Superlattice of three kinds of layer, with ε₁, ε₂, ε₃, ε₄, ε₅, ε₆, ε₇ and ε₈

An infinite stack has layers of kinds A, B and C. A bracket is 1 if the layers that end at i match it, forwards or backwards, and 0 otherwise, where a dot matches any layer. The energy is the sum over i of w = ε₁[C] + ε₂[AB] + ε₃[AC] + ε₄[BC] + ε₅[ABA] + ε₆[ACB] + ε₇[B.C] + ε₈[C.C]. Bound the least energy per layer, E₀, over all sequences, for (ε₁, ε₂, ε₃, ε₄, ε₅, ε₆, ε₇, ε₈) = (2, 3, −2, −2, 2, −1, 1, 2), (1, 2, −3, −4, 2, −4, 2, 3) and (−4, −5, −2, −2, 2, 1, −2, 1).

A sequence is a walk v → v′ on 9 states, the last two symbols, and w(x) is the cost of appending x. For any function u, u(v′) − u(v) telescopes, so E₀ ≥ min [w + u(v′) − u(v)] over all steps. Any cycle's mean cost is an upper bound, and the best u reaches the minimum mean cycle.

For (2, 3, −2, −2, 2, −1, 1, 2), no step is cheaper than appending B to AC, so E₀ ≥ −2 − 1 = −3. Howard's policy iteration chooses one step p from each state, at first the cheapest. It keeps the best cycle, reroutes the states that miss it, and solves u(v) = w − (cycle mean) + u(v′) along p. The next round takes the steps of least w + u(v′). The table gives each round's p, after rerouting, and its u.

v | w(A) | w(B) | w(C) | p₁ | u₁ | p₂ | u₂ | p₃ | u₃
AA | 0 | 3 | 0 | A | 0 | C | 0 | C | 0
AB | 5 | 0 | 0 | C | −3 | C | −1 | C | −3/5
AC | −2 | −3 | 2 | A | −2 | B | −2/3 | B | −4/5
BA | 0 | 3 | 1 | A | 0 | C | 1 | A | 4/5
BB | 3 | 0 | 1 | C | −2 | C | 0 | C | 2/5
BC | −3 | −2 | 3 | A | −3 | A | −5/3 | A | −7/5
CA | 0 | 4 | 2 | A | 0 | A | 2/3 | A | 4/5
CB | 3 | 1 | 2 | B | −1 | B | 5/3 | C | 7/5
CC | −2 | −1 | 4 | A | −2 | A | −2/3 | A | −2/5

Gaps are relative to the full range of the energy per layer, from the minimum to the maximum mean cycle, 24/5.
Round 1: repeating (A) gives E₀ ≤ 0. A worst step, AA → AC, gives E₀ ≥ −2, a gap of 42%.
Round 2: repeating (CBBCAA) gives E₀ ≤ −2/3. The worst step, CB → BC, gives E₀ ≥ 2 − 5/3 − 5/3 = −4/3, a gap of 14%.
Round 3: repeating (CBCAA) gives E₀ ≤ −4/5. Take u = u₃. Then no excess Δ = w + u(v′) − u(v) + 4/5 is negative:

v | u | Δ(A) | Δ(B) | Δ(C)
AA | 0 | 4/5 | 16/5 | 0
AB | −3/5 | 36/5 | 9/5 | 0
AC | −4/5 | 2/5 | 0 | 16/5
BA | 4/5 | 0 | 12/5 | 1/5
BB | 2/5 | 21/5 | 4/5 | 0
BC | −7/5 | 0 | 8/5 | 24/5
CA | 4/5 | 0 | 17/5 | 6/5
CB | 7/5 | 16/5 | 4/5 | 0
CC | −2/5 | 0 | 8/5 | 24/5

Δ vanishes along BC → CA → AA → AC → CB → BC, which repeats (AACBC), so E₀ = (2ε₁ + 2ε₃ + 2ε₄ + 2ε₆ + ε₈)/5 = −4/5. No other cycle ties. A cheapest fault, …(AACBC) AACAACBC (AACBC)…, pays 2/5 on AC → CA. Now vary ε₃ alone. As E₀ is concave, certificates at the crossings and limits (not shown) prove the whole table.

a ground state | E₀ | range
(AC) | 2 + ε₃ | ε₃ ≤ −4
(AAC) | (2 + 2ε₃)/3 | −4 ≤ ε₃ ≤ −5/2
(AACBC) | 2ε₃/5 | −5/2 ≤ ε₃ ≤ 0
(A) | 0 | ε₃ ≥ 0

For (1, 2, −3, −4, 2, −4, 2, 3), no step is cheaper than appending B to AC, so E₀ ≥ −4 − 4 = −8.

v | w(A) | w(B) | w(C) | p₁ | u₁ | p₂ | u₂
AA | 0 | 2 | −2 | C | 0 | C | 3/2
AB | 4 | 0 | −3 | C | 1/5 | C | 3/2
AC | −3 | −8 | 1 | B | −7/5 | B | 0
BA | 0 | 2 | 0 | A | 17/5 | C | 7/2
BB | 2 | 0 | −1 | C | 11/5 | C | 7/2
BC | −7 | −4 | 3 | A | −1/5 | A | 1
CA | 0 | 4 | 1 | A | 17/5 | C | 9/2
CB | 2 | 2 | 0 | C | 16/5 | C | 9/2
CC | −3 | −2 | 4 | A | 19/5 | A | 5

Gaps are relative to the full range, 15/2.
Round 1: repeating (CBCAA) gives E₀ ≤ −17/5. The worst step, BA → AC, gives E₀ ≥ −7/5 − 17/5 = −24/5, a gap of 19%.
Round 2: repeating (BCAC) gives E₀ ≤ −7/2. Take u = u₂. Then no excess Δ = w + u(v′) − u(v) + 7/2 is negative:

v | u | Δ(A) | Δ(B) | Δ(C)
AA | 3/2 | 7/2 | 11/2 | 0
AB | 3/2 | 19/2 | 11/2 | 0
AC | 0 | 5 | 0 | 19/2
BA | 7/2 | 3/2 | 7/2 | 0
BB | 7/2 | 11/2 | 7/2 | 0
BC | 1 | 0 | 3 | 21/2
CA | 9/2 | 1/2 | 9/2 | 0
CB | 9/2 | 9/2 | 9/2 | 0
CC | 5 | 0 | 1 | 15/2

Δ vanishes along BC → CA → AC → CB → BC, which repeats (ACBC), so E₀ = (ε₁ + ε₃ + ε₄ + ε₆ + ε₈)/2 = −7/2. No other cycle ties. A cheapest fault, …(ACBC) AACBC (ACBC)…, pays 1/2 on CA → AA. Now vary ε₃ alone.

a ground state | E₀ | range
(AC) | 2 + ε₃ | ε₃ ≤ −8
(ACBC) | (ε₃ − 4)/2 | −8 ≤ ε₃ ≤ −2
(AACBC) | (2ε₃ − 11)/5 | −2 ≤ ε₃ ≤ 1/2
(BC) | −2 | ε₃ ≥ 1/2

For (−4, −5, −2, −2, 2, 1, −2, 1), no step is cheaper than appending C to BA, so E₀ ≥ −4 − 2 − 2 = −8.

v | w(A) | w(B) | w(C) | p₁ | u₁ | p₂ | u₂
AA | 0 | −5 | −6 | C | −3/4 | B | 3/7
AB | −3 | 0 | −6 | C | −11/4 | C | 0
AC | −2 | −1 | −4 | C | 0 | A | 13/7
BA | 0 | −5 | −8 | C | −11/4 | C | −5/7
BB | −5 | 0 | −8 | C | −19/4 | C | −2
BC | −1 | −2 | −6 | C | −2 | C | 4/7
CA | 0 | −7 | −5 | B | −9/2 | B | −11/7
CB | −5 | −2 | −5 | A | −5/2 | A | −2/7
CC | −2 | −4 | −3 | B | −5/4 | B | 8/7

Gaps are relative to the full range, 38/7.
Round 1: repeating (CBAC) gives E₀ ≤ −21/4. The worst step, AA → AB, gives E₀ ≥ −5 − 11/4 + 3/4 = −7, a gap of 32%.
Round 2: repeating (CCBACAB) gives E₀ ≤ −38/7. Take u = u₂. Then no excess Δ = w + u(v′) − u(v) + 38/7 is negative:

v | u | Δ(A) | Δ(B) | Δ(C)
AA | 3/7 | 38/7 | 0 | 6/7
AB | 0 | 12/7 | 24/7 | 0
AC | 13/7 | 0 | 16/7 | 5/7
BA | −5/7 | 46/7 | 8/7 | 0
BB | −2 | 12/7 | 38/7 | 0
BC | 4/7 | 16/7 | 18/7 | 0
CA | −11/7 | 52/7 | 0 | 27/7
CB | −2/7 | 0 | 12/7 | 9/7
CC | 8/7 | 5/7 | 0 | 17/7

Δ vanishes along AC → CA → AB → BC → CC → CB → BA → AC, which repeats (ABCCBAC), so E₀ = (3ε₁ + 2ε₂ + 2ε₃ + 2ε₄ + 4ε₇)/7 = −38/7. No other cycle ties. A cheapest fault, …(ABCCBAC) CBAC (ABCCBAC)…, pays 5/7 on AC → CC. Now vary ε₄ alone.

a ground state | E₀ | range
(BC) | (2ε₄ − 3)/2 | ε₄ ≤ −13/2
(BCC) | (2ε₄ − 11)/3 | −13/2 ≤ ε₄ ≤ −25/8
(ABCCBAC) | (2ε₄ − 34)/7 | −25/8 ≤ ε₄ ≤ −1/2
(ABAC) | −5 | ε₄ ≥ −1/2